Delsarte–Yudin bounds for 68 particles on the sphere S² with the logarithmic repulsion −ln r

N = 68 classical particles lie on the unit sphere in ℝ³, and r is the chord between two. The energy E sums −ln r over all 2278 pairs, and E₀ is its minimum.

Bounds are rounded outwards (lower ones down, upper ones up). Gaps come from the printed bounds, and shares of the gap are rounded so that they add up.

With t = x·y = 1 − r²/2, a pair has f(t) = −½ ln(2 − 2t). The zonal polynomials of S² are P₁ = t, P₂ = (3t² − 1)/2, P₃ = (5t³ − 3t)/2, P₄ = (35t⁴ − 30t² + 3)/8, P₅ = (63t⁵ − 70t³ + 15t)/8, P₆ = (231t⁶ − 315t⁴ + 105t² − 5)/16, P₇ = (429t⁷ − 693t⁵ + 315t³ − 35t)/16, … By the addition theorem, each structure factor S_k = 1 + (1/34) Σ_pairs P_k(t) is a sum of squares. For h = Σ c_k P_k,
E = 2312 c₀ − 34 h(1) + Σ_pairs (f − h) + 34 Σ_(k≥1) c_k S_k,
so E₀ ≥ 2312 c₀ − 34 h(1) if h ≤ f and c₁, c₂, … ≥ 0.

Where should h touch f? The uniform moments are ⟨t^j⟩ = 0, 1/3, 0, 1/5, 0, 1/7, 0, 1/9, 0, … If S₁ to S_m vanished, a particle's 67 partners would have Σ t^j = 68⟨t^j⟩ − 1 = −1, 65/3, −1, 63/5, −1, 61/7, −1, 59/9, −1, … up to j = m. Rule m, the Gauss or Radau quadrature for these sums, puts w partners at each root t of a polynomial. As f's derivatives are nonnegative, its Hermite interpolant there is an h ≤ f. Each has c_k ≥ 0, and proves E₀ ≥ 34 Σ w f. The last column is the rule's own 1 + Σ w P_(m+1)(t), which no real configuration can make negative. The table skips some m, and its entries are calculated from the unrounded t and w.
m | polynomial | t (w) | f(t) | lower bound | S_(m+1)
1 | 67t + 1 | −0.015 (67) | −0.3540 | −807 | −32
2 | (t + 1)(99t − 31) | −1 (16.74), 0.313 (50.26) | −0.6931, −0.1588 | −666 | −35
3 | 96t² + 3t − 31 | −0.584 (33.46), 0.553 (33.54) | −0.5766, 0.05585 | −592.3 | −24
4 | (t + 1)(155t² − 56t − 31) | −1 (7.43), −0.302 (34.28), 0.663 (25.29) | −0.6931, −0.4784, 0.1972 | −563.0 | −26
7 | 455t⁴ + 35t³ − 375t² − 15t + 36 | −0.864 (11.58), −0.354 (21.72), 0.313 (21.76), 0.828 (11.93) | −0.6579, −0.4979, −0.1588, 0.5322 | −528.44 | −16
10 | (t + 1)(4389t⁵ − 1365t⁴ − 3990t³ + 910t² + 665t − 65) | −1 (1.83), −0.809 (10.54), −0.409 (16.02), 0.091 (17.23), 0.559 (13.93), 0.879 (7.45) | −0.6931, −0.6429, −0.5181, −0.2989, 0.06332, 0.7076 | −521.41 | −13
13 | degree 7 | −0.953 (4.05), −0.762 (8.78), −0.451 (12.08), −0.070 (13.42), 0.318 (12.66), 0.656 (10.01), 0.894 (5.99) | −0.6813, −0.6297, −0.5326, −0.3806, −0.1551, 0.1865, 0.7736 | −520.150 | −3.3
14 | degree 8 | −1 (0.85), −0.909 (5.16), …, 0.334 (12.14), 0.660 (9.76), 0.894 (5.94) | −0.6931, −0.6698, …, −0.1432, 0.1932, 0.7758 | −520.124 | 5.3
At m = 15, the rule has a root outside (−1, 1). Rule 14 has S₁₆ = 15, S₁₇ = −5.9, S₁₈ = −2.9, S₁₉ = 0.96, S₂₀ = −0.34.

For an explicit h of degree 7, round the nodes to −0.9, −0.9, −0.4, −0.4, 0.3, 0.3, 0.8, 0.8 (doubled where h is tangent). Calculated unrounded and shown to 5 decimals, f's divided differences are
order 0: −0.6675, −0.6675, −0.51481, −0.51481, −0.16824, −0.16824, 0.45815, 0.45815
order 1: 0.26316, 0.30538, 0.35714, 0.49511, 0.71429, 1.25276, 2.5
order 2: 0.08445, 0.10352, 0.19709, 0.31312, 1.07695, 2.49447
order 3: 0.03815, 0.07797, 0.16575, 0.63653, 2.83504
order 4: 0.03319, 0.07315, 0.39232, 1.83209
order 5: 0.0333, 0.18775, 1.19981
order 6: 0.09085, 0.59533
order 7: 0.29675
h = −0.6675 + 0.26316(t + 0.9) + 0.08445(t + 0.9)² + 0.03815(t + 0.9)²(t + 0.4) + 0.03319(t + 0.9)²(t + 0.4)² + 0.0333(t + 0.9)²(t + 0.4)²(t − 0.3) + 0.09085(t + 0.9)²(t + 0.4)²(t − 0.3)² + 0.29675(t + 0.9)²(t + 0.4)²(t − 0.3)²(t − 0.8)
= −0.3486 + 0.50207t + 0.28889t² + 0.15533t³ − 0.10988t⁴ + 0.01914t⁵ + 0.44695t⁶ + 0.29675t⁷
= −0.21043 + 0.70239 P₁ + 0.34264 P₂ + 0.19654 P₃ + 0.11419 P₄ + 0.0633 P₅ + 0.03096 P₆ + 0.01107 P₇.
Here f − h = (t + 0.9)²(t + 0.4)²(t − 0.3)²(t − 0.8)² f⁽⁸⁾(ξ)/40320 ≥ 0, h(1) = 1.2507 and E₀ ≥ −529.1.

Rule 14 violates S₁₇ ≥ 0. Linear programs go further, with h ≤ f proved in interval arithmetic.
degree | k > 14 held at S_k ≈ 0 | nearest shells t (w) with w ≥ 0.01, uncertified | lower bound | next S_k ≤ −0.002 (k ≤ 38) | seconds
17 | 17 | 0.336 (12.04), 0.661 (9.73), 0.894 (5.93) | −520.122 | S₁₈ = −8.8 | 0.06
18 | 17, 18 | 0.343 (11.69), 0.662 (9.65), 0.894 (5.92) | −520.117 | S₁₉ = −8.4 | 0.07
19 | 17, 18, 19 | 0.36 (10.54), 0.664 (9.49), 0.894 (5.9) | −520.111 | S₂₀ = −7.6 | 0.1
20 | 17, 18, 19, 20 | 0.398 (7.43), 0.667 (9.24), 0.894 (5.88) | −520.104 | S₂₁ = −7.4 | 0.1
38 | 17, 18, 19, 20, 21, 22, 23, 24, 25, 29, 30, 34, 35, 36, 37, 38 | 0.611 (5.58), 0.701 (4.83), 0.895 (5.78) | −520.078 | – | 0.2

The best of 1000 numerical descents has, numerically, the point group D2, 17 kinds of site and the Delaunay coordinations 5 (×12), 6 (×56), with t from −0.996 to 0.911. Its verified energy gives −520.078 ≤ E₀ ≤ −519.946. Random positions average −439.99, so the correlation energy (the amount that the upper bound saves) is 79.96. Relative to the correlation energy, the gap is 359% at degree 1, 183% at 2, 90% at 3, 54% at 4, 11% at 7, 1.8% at 10, 0.26% at 13, 0.22% at 14, 0.22% at 17, 0.21% at 18, 0.21% at 19, 0.20% at 20 and 0.17% at 38.

Of the remaining gap of 0.132, Σ (f − h) supplies 46.8% (all shares are uncertified, and from unrounded values). Here the trial's pairs are assigned to the relaxed optimum's nearest shell in t, for the first 7 of 15:
r | partners, relaxed | partners, trial | share of gap
0.458 | 5.78 | 5.82 | 38.5%
0.773 | 4.83 | 4.76 | 2.1%
0.882 | 5.58 | 5.88 | 0.2%
1.099 | 1.93 | 2.41 | under 0.1%
1.155 | 6.96 | 5.76 | under 0.1%
1.257 | 4.23 | 5.12 | under 0.1%
1.415 | 4.14 | 3.59 | under 0.1%
The S_k supply 53.2%, with 27.8% from those that the next table leaves out. Forbidding P_k at degree 38 adds the last column to the relative gap. A 0 means zero within the solvers' tolerance.
k | c_k | relaxed S_k | trial S_k | share of gap | loss
1 | 0.728 | 0 | 0 | 0% | 1000%
2 | 0.381 | 0 | 2.2×10⁻⁶ | under 0.1% | 304%
10 | 0.0130 | 0 | 0.016 | 5.6% | 2.6%
11 | 0.00702 | 0 | 0.037 | 6.8% | 1.4%
12 | 0.00301 | 0 | 0.051 | 4.0% | 0.60%
13 | 0.00110 | 0 | 0.027 | 0.8% | 0.19%
14 | 0 | 0.35 | 2.2 | 0% | 0
15 | 0 | 9.7 | 7.3 | 0% | 0
16 | 0 | 3.0 | 1.9 | 0% | 0
17 | 0.000448 | 0 | 0.70 | 8.2% | 0.032%

No slack term can exceed the gap, so a ground state has every r ≥ 0.23 (by interval bounds on the last f − h; the trial's least is 0.421) and S₁ ≤ 0.132/(34c₁) ≤ 0.0054, or |Σx| ≤ 0.61.